A lower bound worked in full for triplet nitroxyl (HNO), (4e, 4o)

The model geometry, chosen for the triplet, is Cs, with these bond lengths in Å: N–O 1.21; N–H 1.03. Angle: H–N–O 120°. H is the Coulomb Hamiltonian of 4 electrons in the 4 natural orbitals of a ³A″ CASSCF/cc-pVDZ solution, with 6 inner orbitals (5 a′, 1 a″) kept full.

Orbitals (Cs labels; main atomic weights):
1 (a′): σ(N–O); O 2p 55%, N 2p 38%
2 (a′): in-plane π*(N–O); O 2p 68%, N 2p 20%
3 (a″): π*(N–O); N 2p 75%, O 2p 24%
4 (a′): σ*(N–O); N 2p 35%, O 2p 30%, N 2s 17%

With E_pq = Σ_σ a†_pσ a_qσ, and leaving out the constant energy of the nuclei and inner orbitals, H = Σ h_pq E_pq + ½ Σ (pq|rs)(E_pq E_rs − δ_qr E_ps). The integrals below, rounded to whole millihartrees (mEh), define this finite model, whose lower bounds say nothing about the continuum. Those not related to them by permutation symmetry are zero.
h₁₁ = −2882, h₂₂ = −2108, h₃₃ = −1970, h₄₄ = −1725, h₁₂ = −2, h₁₄ = −92, h₂₄ = −18
(11|11) = 812, (22|22) = 606, (33|33) = 589, (44|44) = 896, (11|22) = 590, (11|33) = 556, (11|44) = 825, (22|33) = 479, (22|44) = 621, (33|44) = 607
(12|12) = 29, (13|13) = 16, (14|14) = 222, (23|23) = 20, (24|24) = 31, (34|34) = 34
(11|12) = 5, (11|14) = 51, (11|24) = 17, (12|14) = 35, (12|22) = 15, (12|24) = 12, (12|33) = −18, (12|44) = −4, (13|34) = −11, (14|22) = 95, (14|24) = −15, (14|33) = −55, (14|44) = 38, (22|24) = −2, (23|34) = −4, (24|33) = 14, (24|44) = 16

Enclose its lowest triplet energy E by a trial state and a certificate short enough to check.

Energy bounds are rounded outwards (lower ones down, upper ones up), and floors on eigenvalues and the certificate's constant are rounded down. Gaps come from the printed energies.

The determinant Φ with occupations |2110⟩ and parallel open spins has E₀ = 2h₁₁ + h₂₂ + h₃₃ + (11|11) + 2(11|22) + 2(11|33) + (22|33) − (12|12) − (13|13) − (23|23) = −6324. These orthogonal functions have its spin:
E₄₁²Φ/2, with coupling to Φ (14|14) = 222, lies −2h₁₁ + 2h₄₄ − (11|11) + (44|44) − 2(11|22) − 2(11|33) + 2(22|44) + 2(33|44) + (12|12) + (13|13) − (24|24) − (34|34) = 2542 above it
E₂₁E₄₁Φ, with coupling to Φ (12|14) = 35, lies −2h₁₁ + h₂₂ + h₄₄ − (11|11) + (22|22) − 2(11|22) − 2(11|33) + (22|33) + 2(22|44) + (33|44) + (12|12) + (13|13) − (24|24) − (34|34) = 1741 above it
On Φ and these, H − E₀ has the lower triangle [0; 222, 2542; 35, 10, 1741]. The coefficients 1, −0.09, −0.02 give E ≤ −6324 − 20.0374/1.0085 ≤ −6343.86. Full CI, which is numerically exact, gives E ≤ −6344.323, so the correlation energy E₀ − E is 20.323 mEh.

On 4 electrons, H is a sum over pairs of K = (h + h′)/3 + v, where h and h′ act on the pair's two electrons and v is their repulsion. A triplet has on average 2 singlet and 4 triplet pairs. Each costs at least K's lowest eigenvalue for its spin (the D condition). The normalized pair 11 has 2×(−2882)/3 + 812 = −1109.3, and 12 has (−2882 − 2108)/3 + 590 ± 29. Here are K's blocks, as rounded lower triangles, each with a floor on its eigenvalues that was proved by exact elimination.
Singlet 11, 12, 14, 22, 24, 33, 44: [−1109.3; 6.1, −1044.3; 28.8, 46.0, −488.7; 29.0, 20.3, 17.0, −799.3; 49.5, 76.3, −19.7, −11.3, −625.7; 16.0, 0, −15.6, 20.0, −5.7, −724.3; 222.0, −21.2, 10.4, 31.0, 14.1, 34.0, −254.0] ≥ −1169.7
Singlet 13, 23, 34: [−1045.3; −18.7, −860.3; −96.7, 4.0, −590.7] ≥ −1066.6
Triplet 12, 14, 24: [−1102.3; −24.0, −932.7; −52.3, 10.3, −687.7] ≥ −1111.7
Triplet 13, 23, 34: [−1077.3; −18.7, −900.3; 74.7, −12.0, −658.7] ≥ −1091.7
So E ≥ −2×1169.7 − 4×1111.7 = −6786.2, a gap of 2174% of the correlation energy.

Holes give the Q condition. The full shell has the Fock elements F₁₁ = −2882 + 812 + 2×590 − 29 + 2×556 − 16 + 2×825 − 222 = 1605, F₂₂ = −2108 + 606 + 2×590 − 29 + 2×479 − 20 + 2×621 − 31 = 1798, F₃₃ = −1970 + 589 + 2×556 − 16 + 2×479 − 20 + 2×607 − 34 = 1833, F₄₄ = −1725 + 896 + 2×825 − 222 + 2×621 − 31 + 2×607 − 34 = 2990, F₁₂ = −11, F₁₄ = 76 and F₂₄ = 27, and the energy tr(h + F) = −459. Its 4 holes have −F for h and the same repulsion, and form 2 singlet and 4 triplet pairs.
Singlet 11, 12, 14, 22, 24, 33, 44: [−258.0; 12.3, −515.3; 36.3, 43.0, −484.7; 29.0, 26.4, 17.0, −592.7; 49.5, 81.7, −15.3, −15.6, −944.0; 16.0, 0, −15.6, 20.0, −5.7, −633.0; 222.0, −21.2, 17.9, 31.0, 9.9, 34.0, −1097.3] ≥ −1156.1
Singlet 13, 23, 34: [−574.0; −14.3, −711.3; −91.3, 1.0, −966.7] ≥ −987.0
Triplet 12, 14, 24: [−573.3; −27.0, −928.7; −57.7, 14.7, −1006.0] ≥ −1015.1
Triplet 13, 23, 34: [−606.0; −14.3, −751.3; 69.3, −9.0, −1034.7] ≥ −1045.8
So E ≥ −459 − 2×1156.1 − 4×1045.8 = −6954.4, a gap of 3002%.

Subtracting squares first does better. Let γ_pq = ⟨E_pq⟩ and Γ_pq,rs = Σ_στ ⟨a†_pσ a†_qτ a_sτ a_rσ⟩ = Γ_qp,sr = Γ_rs,pq in a real state, so that ⟨H⟩ = Σ h_pq γ_pq + ½ Σ (pr|qs) Γ_pq,rs. ‖B‖² is ⟨B†B⟩ summed over any spin components, P†_pq = a†_p↑a†_q↓ + a†_q↑a†_p↓ (one term if p = q), and σ_pq = a†_p σ a_q with Pauli's matrices.
s₁ = ‖P†₁₄ + 0.3P†₁₁‖² = 2.09 − 1.09γ₁₁ − γ₄₄ − 0.6γ₁₄ + 0.045Γ₁₁,₁₁ + Γ₁₄,₁₄ + Γ₁₄,₄₁ + 0.6Γ₁₁,₁₄
s₂ = ‖E₁₄ + 0.54E₁₂ + 0.1E₄₁‖² = 0.01γ₁₁ + 0.2916γ₂₂ + γ₄₄ + 1.08γ₂₄ + 0.2916Γ₁₂,₂₁ + 1.01Γ₁₄,₄₁ + 0.108Γ₁₁,₂₄ + 0.2Γ₁₁,₄₄ + 1.08Γ₁₂,₄₁
s₃ = ‖P†₂₂ + 0.58P†₁₁ + 0.53P†₁₂‖² = 1.8982 − 0.6173γ₁₁ − 1.2809γ₂₂ − 1.6748γ₁₂ + 0.1682Γ₁₁,₁₁ + 0.2809Γ₁₂,₁₂ + 0.2809Γ₁₂,₂₁ + 0.5Γ₂₂,₂₂ + 0.6148Γ₁₁,₁₂ + 0.58Γ₁₁,₂₂ + 1.06Γ₁₂,₂₂
s₄ = ‖E₁₃‖² = γ₃₃ + Γ₁₃,₃₁
s₅ = ‖E₁₄ − 0.28E₃₃ + 0.27E₂₂ + 0.09E₄₁‖² = 0.0081γ₁₁ + 0.0729γ₂₂ + 0.0784γ₃₃ + γ₄₄ + 1.0081Γ₁₄,₄₁ + 0.0729Γ₂₂,₂₂ − 0.1512Γ₂₃,₂₃ + 0.0784Γ₃₃,₃₃ + 0.18Γ₁₁,₄₄ + 0.5886Γ₁₂,₄₂ − 0.6104Γ₁₃,₄₃
s₆ = ‖σ₁₄ − 0.09σ₄₁ + 0.04σ₃₃ − 0.04σ₂₂‖² = 0.0243γ₁₁ + 0.0048γ₂₂ + 0.0048γ₃₃ + 3γ₄₄ − 2.0162Γ₁₄,₁₄ − 1.0081Γ₁₄,₄₁ − 0.0048Γ₂₂,₂₂ + 0.0032Γ₂₃,₂₃ + 0.0064Γ₂₃,₃₂ − 0.0048Γ₃₃,₃₃ + 0.54Γ₁₁,₄₄ + 0.1456Γ₁₂,₂₄ + 0.0728Γ₁₂,₄₂ − 0.1456Γ₁₃,₃₄ − 0.0728Γ₁₃,₄₃
s₇ = ‖P†₁₁ + 0.35P†₃₃ − 0.33P†₂₂ + 0.09P†₄₄‖² = 1.2395 − γ₁₁ − 0.1089γ₂₂ − 0.1225γ₃₃ − 0.0081γ₄₄ + 0.5Γ₁₁,₁₁ + 0.05445Γ₂₂,₂₂ + 0.06125Γ₃₃,₃₃ + 0.00405Γ₄₄,₄₄ − 0.33Γ₁₁,₂₂ + 0.35Γ₁₁,₃₃ + 0.09Γ₁₁,₄₄ − 0.1155Γ₂₂,₃₃ − 0.0297Γ₂₂,₄₄ + 0.0315Γ₃₃,₄₄
s₈ = ‖σ₁₁ − 0.01σ₂₁‖² = 3.0003γ₁₁ − 3Γ₁₁,₁₁ − 0.0002Γ₁₂,₁₂ − 0.0001Γ₁₂,₂₁ + 0.06Γ₁₁,₁₂
s₉ = ‖P†₁₁ + 0.09P†₄₄ + 0.04P†₂₄‖² = 1.0113 − γ₁₁ − 0.0016γ₂₂ − 0.0097γ₄₄ − 0.0072γ₂₄ + 0.5Γ₁₁,₁₁ + 0.0016Γ₂₄,₂₄ + 0.0016Γ₂₄,₄₂ + 0.00405Γ₄₄,₄₄ + 0.08Γ₁₁,₂₄ + 0.09Γ₁₁,₄₄ + 0.0072Γ₂₄,₄₄

In ⟨H⟩ − 97.1s₁ − 72s₂ − 67s₃ − 27.5s₄ − 227s₅ − 124s₆ − 38s₇ − 106.3s₈ − 745.3s₉, these coefficients change:
constant: −2.09×97.1 − 1.8982×67 − 1.2395×38 − 1.0113×745.3 ≥ −1130.95
γ₁₁: −2882 + 1.09×97.1 − 0.01×72 + 0.6173×67 − 0.0081×227 − 0.0243×124 + 38 − 3.0003×106.3 + 745.3 ≈ −2276.01
γ₂₂: −2108 − 0.2916×72 + 1.2809×67 − 0.0729×227 − 0.0048×124 + 0.1089×38 + 0.0016×745.3 ≈ −2054.99
γ₃₃: −1970 − 27.5 − 0.0784×227 − 0.0048×124 + 0.1225×38 ≈ −2011.24
γ₄₄: −1725 + 97.1 − 72 − 227 − 3×124 + 0.0081×38 + 0.0097×745.3 ≈ −2291.36
γ₁₂: −4 + 1.6748×67 ≈ 108.21
γ₁₄: −184 + 0.6×97.1 = −125.74
γ₂₄: −36 − 1.08×72 + 0.0072×745.3 ≈ −108.39
Γ₁₁,₁₁: 406 − 0.045×97.1 − 0.1682×67 − 0.5×38 + 3×106.3 − 0.5×745.3 ≈ 317.61
Γ₁₂,₁₂: 590 − 0.2809×67 + 0.0002×106.3 ≈ 571.2
Γ₁₂,₂₁: 29 − 0.2916×72 − 0.2809×67 + 0.0001×106.3 ≈ −10.8
Γ₁₃,₃₁: 16 − 27.5 = −11.5
Γ₁₄,₁₄: 825 − 97.1 + 2.0162×124 ≈ 977.91
Γ₁₄,₄₁: 222 − 97.1 − 1.01×72 − 1.0081×227 + 1.0081×124 ≈ −51.65
Γ₂₂,₂₂: 303 − 0.5×67 − 0.0729×227 + 0.0048×124 − 0.05445×38 ≈ 251.48
Γ₂₃,₂₃: 479 + 0.1512×227 − 0.0032×124 ≈ 512.93
Γ₂₃,₃₂: 20 − 0.0064×124 ≈ 19.21
Γ₂₄,₂₄: 621 − 0.0016×745.3 ≈ 619.81
Γ₂₄,₄₂: 31 − 0.0016×745.3 ≈ 29.81
Γ₃₃,₃₃: 294.5 − 0.0784×227 + 0.0048×124 − 0.06125×38 ≈ 274.97
Γ₄₄,₄₄: 448 − 0.00405×38 − 0.00405×745.3 ≈ 444.83
Γ₁₁,₁₂: 10 − 0.6148×67 − 0.06×106.3 ≈ −37.57
Γ₁₁,₁₄: 102 − 0.6×97.1 = 43.74
Γ₁₁,₂₂: 29 − 0.58×67 + 0.33×38 = 2.68
Γ₁₁,₂₄: 70 − 0.108×72 − 0.08×745.3 = 2.6
Γ₁₁,₃₃: 16 − 0.35×38 = 2.7
Γ₁₁,₄₄: 222 − 0.2×72 − 0.18×227 − 0.54×124 − 0.09×38 − 0.09×745.3 ≈ 29.28
Γ₁₂,₂₂: 30 − 1.06×67 = −41.02
Γ₁₂,₂₄: 24 − 0.1456×124 ≈ 5.95
Γ₁₂,₄₁: 70 − 1.08×72 = −7.76
Γ₁₂,₄₂: 190 − 0.5886×227 − 0.0728×124 ≈ 47.36
Γ₁₃,₃₄: −22 + 0.1456×124 ≈ −3.95
Γ₁₃,₄₃: −110 + 0.6104×227 + 0.0728×124 ≈ 37.59
Γ₂₂,₃₃: 20 + 0.1155×38 ≈ 24.39
Γ₂₂,₄₄: 31 + 0.0297×38 ≈ 32.13
Γ₂₄,₄₄: 32 − 0.0072×745.3 ≈ 26.63
Γ₃₃,₄₄: 34 − 0.0315×38 ≈ 32.8
Sharing each, unrounded, among its equal moments gives new integrals, and a new K.
Singlet 11, 12, 14, 22, 24, 33, 44: [−882.11; −1.06, −883.27; 1.29, −4.95, −596.20; 2.68, −3.50, 16.97, −867.04; 1.84, 5.70, −0.96, −28.38, −799.17; 2.70, 0, −15.56, 24.39, −5.66, −790.88; 29.28, −21.21, 24.10, 32.13, −6.72, 32.80, −637.92] ≥ −886.91
Singlet 13, 23, 34: [−884.58; 0.04, −823.28; −4.14, −8.07, −793.20] ≥ −884.77
Triplet 12, 14, 24: [−861.66; 2.81, −492.89; 0.25, 29.04, −858.78] ≥ −861.69
Triplet 13, 23, 34: [−861.58; 0.04, −861.69; 0.19, 0.07, −861.20] ≥ −861.71
So E ≥ −1130.95 − 2×886.91 − 4×861.71 = −6351.61, a gap of 36%, and with the short trial state −6351.61 ≤ E ≤ −6343.86.

What each square buys, with the weights optimized afresh each time:
square | E ≥ with those up to it | E ≥ with all but it
s₁ | −6684 | −6363.5
s₂ | −6618 | −6383.1
s₃ | −6589 | −6431.3
s₄ | −6546 | −6385.7
s₅ | −6511.6 | −6442.5
s₆ | −6484.7 | −6362.7
s₇ | −6461.2 | −6367.3
s₈ | −6458.6 | −6460.1
s₉ | −6351.4 | −6458.6

A semidefinite program over all squares of aa, a†a† and a†a (DQG) certifies −6345.170 (a gap of 4.2%, in 0.02 s). Adding T1 and T2′, the sums of two squares of cubic operators whose three-electron terms cancel, gives −6344.324 (exact but for rounding).